How many s, p, d, f and g electrons does Er¹⁰⁺ have?

The erbium ion Er¹⁰⁺ has 58 electrons and a fixed nucleus, with H = Σᵢ(−½∇ᵢ² − 68/rᵢ) + W (continuum, nonrelativistic, atomic units), where W sums 1/rᵢⱼ over 1653 pairs. Let n count the electrons with orbital angular momentum l. Bound ⟨n⟩ in an exact ground state, of energy E.

Bounds are rounded outwards (lower ones down, upper ones up). The gap and percentages come from the printed numbers.

The Hartree–Fock determinant [Kr] 4d¹⁰ 4f¹⁰ 5s² ⁵I gives E ≤ −12469. So for any number t, a lower bound L on H + tn gives, in the ground state, t⟨n⟩ ≥ L − E ≥ L + 12469. Smearing the 58 electrons to Gaussians of width s lowers their repulsion, and their difference from a screening charge (charges q shaped like exp(−r²/a²)) has a positive Coulomb energy. Dropping that square gives Onsager's inequality W ≥ Σᵢu(rᵢ) − D, with u(r) = maxₛ[Σq erf(r/√(a² + s²))/r − 1/(√(2π)s)] and D = ΣΣqq′/√(π(a² + a′²)). That leaves independent electrons, whose lowest levels we add up. At t = 0, (q, a) = (1.8, 0.022), (6.8, 0.067), (17.5, 0.18), (31.2, 0.52) gives D ≤ 4548.62 (the unrounded sum of self-energies near 58.8, 275, 679, 747 and cross terms near 196, 196, 122, 699, 457, 1120). At a few radii, with one term for each Gaussian and the smeared electron's self-energy last, adding the terms as rounded:

r | best s | u(r) | screened charge 68 − ru
0.01 | 0.015 | 73 + 111 + 109 + 68 − 27 = 334 | 64.7
0.03 | 0.020 | 51 + 103 + 108 + 68 − 20 = 310 | 58.7
0.1 | 0.041 | 18.0 + 63.1 + 97.4 + 66.7 − 9.7 = 235.5 | 44.5
0.3 | 0.096 | 6.0 + 22.7 + 56.1 + 60.1 − 4.2 = 140.7 | 25.8
1 | 0.33 | 1.80 + 6.80 + 17.50 + 30.52 − 1.21 = 55.41 | 12.6
3 | 1.3 | 0.60 + 2.26 + 5.83 + 10.37 − 0.31 = 18.75 | 11.8

Lower bounds on the filled levels of −½∇² − 68/r + u are 1s² −1992.54, 2s² −330.94, 2p⁶ −317.67, 3s² −80.14, 3p⁶ −73.88, 3d¹⁰ −61.87, 4s² −21.50, 4p⁶ −18.89, 4d¹⁰ −14.09, 5s² −8.05, 4f¹⁰ −7.85, so E ≥ −8167.08 − 4548.62 ≥ −12716. That gap, 247 or 2.0% of the upper bound's size, gets divided by t, so t can't be small, while a large t distorts the atom.

The term tn shifts every level of one l by t, so t > 0 bounds the count from below and t < 0 from above. Each time the screening is refitted and the levels are refilled. An l that the determinant leaves empty is only lowered. The table has the best t tried from a round series, and, if that gives information, a smaller and a larger one.

l | t | L | count
s | 150 | −11941 | ≥ 3.5
s | 300 | −11341 | ≥ 3.7
s | 700 | −10477 | ≥ 2.8
s | −15 | −12922 | ≤ 30.2
s | −30 | −13241 | ≤ 25.8
s | −70 | −14566 | ≤ 30.0
p | 30 | −12285 | ≥ 6.1
p | 70 | −11805 | ≥ 9.4
p | 150 | −11303 | ≥ 7.7
p | −15 | −13117 | ≤ 43.2
p | −30 | −13645 | ≤ 39.2
p | −70 | −15312 | ≤ 40.7
d | 30 | −12344 | ≥ 4.1
d | 70 | −11965 | ≥ 7.2
d | 150 | −11934 | ≥ 3.5
d | −30 | −13675 | ≤ 40.2
d | −70 | −15275 | ≤ 40.1
d | −150 | −18897 | ≤ 42.9
f | 3000 | −12689 | ≥ −0.1 (no information)
f | −15 | −12943 | ≤ 31.6
f | −30 | −13347 | ≤ 29.3
f | −70 | −14547 | ≤ 29.7
g | −10 | −12745 | ≤ 27.6
g | −20 | −12876 | ≤ 20.4
g | −50 | −13682 | ≤ 24.3

With the s levels raised by 300, (q, a) = (1.9, 0.023), (7.1, 0.07), (15.6, 0.18), (32.6, 0.51) gives D ≤ 4463.94 and, per electron, the lower bounds 1s² −1697.31, 2p⁶ −321.17, 3p⁶ −75.79, 3d¹⁰ −64.04, 2s² −34.26, 4p⁶ −19.35, 4d¹⁰ −14.54, 4f¹⁴ −8.23, 5p² −7.31, so H + tn ≥ −6876.64 − 4463.94 ≥ −11341. Compared with t = 0, the filling has 4 more in 4f and 2 more in 5p, with 2 fewer in 3s, 2 fewer in 4s and 2 fewer in 5s. Hence the s count is ≥ (−11341 + 12469)/300 ≥ 3.7.

With the p levels lowered by 30, (q, a) = (4.3, 0.034), (16.5, 0.13), (17.4, 0.37), (18.7, 1.7) gives D ≤ 3578.61 and, per electron, the lower bounds 1s² −2016.46, 2p⁶ −370.74, 2s² −354.07, 3p⁶ −125.73, 3s² −101.95, 3d¹⁰ −83.99, 4p⁶ −65.37, 5p⁶ −45.58, 4s² −38.03, 6p⁶ −37.55, 7p⁶ −34.11, 8p⁴ −32.60, so H + tn ≥ −10065.80 − 3578.61 ≥ −13645. Compared with t = 0, the filling has 6 more in 5p, 6 more in 6p, 6 more in 7p and 4 more in 8p, with 10 fewer in 4d, 10 fewer in 4f and 2 fewer in 5s. Hence the p count is ≤ (−13645 + 12469)/(−30) ≤ 39.2.

With the f levels lowered by 30, (q, a) = (2.4, 0.025), (8.5, 0.082), (25, 0.24), (21.3, 0.96) gives D ≤ 4044.71 and, per electron, the lower bounds 1s² −2006.74, 2s² −343.35, 2p⁶ −330.49, 3s² −90.37, 3p⁶ −84.23, 3d¹⁰ −72.48, 4f¹⁴ −45.63, 5f¹⁴ −35.90, 6f² −33.26, so H + tn ≥ −9301.98 − 4044.71 ≥ −13347. Compared with t = 0, the filling has 4 more in 4f, 14 more in 5f and 2 more in 6f, with 2 fewer in 4s, 6 fewer in 4p, 10 fewer in 4d and 2 fewer in 5s. Hence the f count is ≤ (−13347 + 12469)/(−30) ≤ 29.3.

Taking the best rows, and that each count lies between 0 and 58:

l | determinant | certified
s | 2 + 2 + 2 + 2 + 2 | 3.7 to 25.8
p | 6 + 6 + 6 | 9.4 to 39.2
d | 10 + 10 | 7.2 to 40.1
f | 10 | 0.0 to 29.3
g | 0 | 0.0 to 20.4

The lower bounds account for 20.3 of the 58 electrons, or 35%. The table shows a positive mean count for s, p and d, and leaves that open for f and g.